XY triangular-lattice fragment of five spins with a mode that reaches three spins

With Pauli matrices X, Y, Z, and no cut-off on the quanta, whose energy is the unit,
H = h + a†a + gV(a + a†), g = 0.3,
h = 0.5(Z₁ + Z₂ + Z₃ + Z₄ + Z₅) + 0.5(X₁X₂ + Y₁Y₂ + X₂X₃ + Y₂Y₃ + X₂X₄ + Y₂Y₄ + X₂X₅ + Y₂Y₅ + X₃X₄ + Y₃Y₄ + X₄X₅ + Y₄Y₅),
V = Z₁ + Z₂ + Z₅.
Enclose the lowest energy E.

Bounds are rounded outwards (lower ones down, upper ones up). Gaps come from the printed numbers.

h has the lowest level −3.3106. With |A|² = A†A, dropping |a + gV|² leaves h − 0.09V² ≥ −3.664, where
V² = 3 + 2(Z₁Z₂ + Z₁Z₅ + Z₂Z₅).
The bound ignores the commutators
C = [h, V] = i(X₂Y₃ − Y₂X₃ + X₂Y₄ − Y₂X₄ − X₄Y₅ + Y₄X₅),
D = [V, C] = −2(X₂X₃ + Y₂Y₃ + X₂X₄ + Y₂Y₄ + X₄X₅ + Y₄Y₅),
C†C = 6 − 2(Z₂Z₃ + Z₂Z₄ − X₂X₅ − Y₂Y₅ − X₃X₄ − Y₃Y₄ + Z₄Z₅) − 2(X₂Y₃X₄Y₅ − X₂Y₃Y₄X₅ − Y₂X₃X₄Y₅ + Y₂X₃Y₄X₅).

Eigenstates have ⟨[H, Va]⟩ = ⟨(C − V)a − gV²⟩ = 0. Adding cg times this and its adjoint turns the square into |a + g(1 − c)V − gcC|², and leaves h − g²[(1 + c²)V² − c(1 − c)D + c²C†C]. Its lowest level, a lower bound on E for any c, is at least −3.659 at c = 0.03, −3.657 at 0.05, −3.655 at 0.1, −3.657 at 0.15 and −3.665 at 0.2 (near the best of eleven values tried, 9 ms in all). For c = 0.1 the operator is
h − 0.0909V² + 0.0081D − 0.0009C†C = −0.2781 + 0.5(Z₁ + Z₂ + Z₃ + Z₄ + Z₅) + 0.5(X₁X₂ + Y₁Y₂) − 0.1818(Z₁Z₂ + Z₁Z₅ + Z₂Z₅) + 0.4838(X₂X₃ + Y₂Y₃ + X₂X₄ + Y₂Y₄ + X₄X₅ + Y₄Y₅) + 0.0018(Z₂Z₃ + Z₂Z₄ + Z₄Z₅) + 0.4982(X₂X₅ + Y₂Y₅ + X₃X₄ + Y₃Y₄) + 0.0018(X₂Y₃X₄Y₅ − X₂Y₃Y₄X₅ − Y₂X₃X₄Y₅ + Y₂X₃Y₄X₅).

The adiabatic bound works with the coordinate q = (a + a†)/2 instead. The zero-point energy of an oscillator of frequency κ gives a†a ≥ (1 − κ²)q² − (1 − κ)/2, and what is left can be minimized at each q. The lowest level of h + 0.6qV is concave in q, so it lies above its chords, and its slope is at most 1.8 in size. At q = −1.2, −1, …, 1.2 it is at least −3.182, −3.148, −3.136, −3.147, −3.182, −3.237, −3.311, −3.439, −3.665, −3.934, −4.235, −4.555, −4.885. With κ = 0.3 the worst piece is −2.955 − 1.6q + 0.91q² − 0.35, at q ≈ 0.879, so E ≥ −4.009. A finer and wider grid gives −4.007 at κ = 0.3, and a coherent state at q = 0.75 gives E ≤ −3.594.

Ritz gives −3.480 with 1 quantum, −3.580 with 2, −3.6249 with 4 and −3.6272234 with 8. From below, E ≥ x if every 32×32 pivot Fₙ = h + n − x − (n + 1)g²VFₙ₊₁⁻¹V is positive, where a completed square shows Fₙ ≥ n/2 for large n. With that and Ritz at 16 quanta, E is in [−3.6272240, −3.6272239] (40 ms). Relative to the shift from h's level (≈ 0.317) the gaps are 12% (square), 8.8% (commutator) and 120% (adiabatic).

uncertified means | h | V² | D | C†C
lowest level at c = 0 | −3.07 | 6.59 | 2.05 | 1.66
at c = 0.1 | −3.06 | 6.66 | 2.03 | 1.67
Ritz state, with ⟨a†a⟩ ≈ 0.56 | −3.04 | 6.78 | 1.94 | 1.71

As g varies, with the lower bounds on the left:
g | square | commutator (c) | adiabatic (κ) | E | coherent state
0.075 | −3.319 | −3.317 (0.2) | −3.376 (0.9) | [−3.315, −3.314] | −3.313
0.15 | −3.341 | −3.334 (0.2) | −3.515 (0.7) | [−3.329, −3.328] | −3.321
0.225 | −3.438 | −3.431 (0.15) | −3.711 (0.5) | [−3.415, −3.414] | −3.386
0.3 | −3.664 | −3.655 (0.1) | −4.007 (0.3) | [−3.628, −3.627] | −3.594
0.45 | −4.530 | −4.521 (0.05) | −4.944 (0.15) | [−4.492, −4.491] | −4.479
0.6 | −5.876 | −5.868 (0.05) | −6.321 (0.1) | [−5.844, −5.843] | −5.837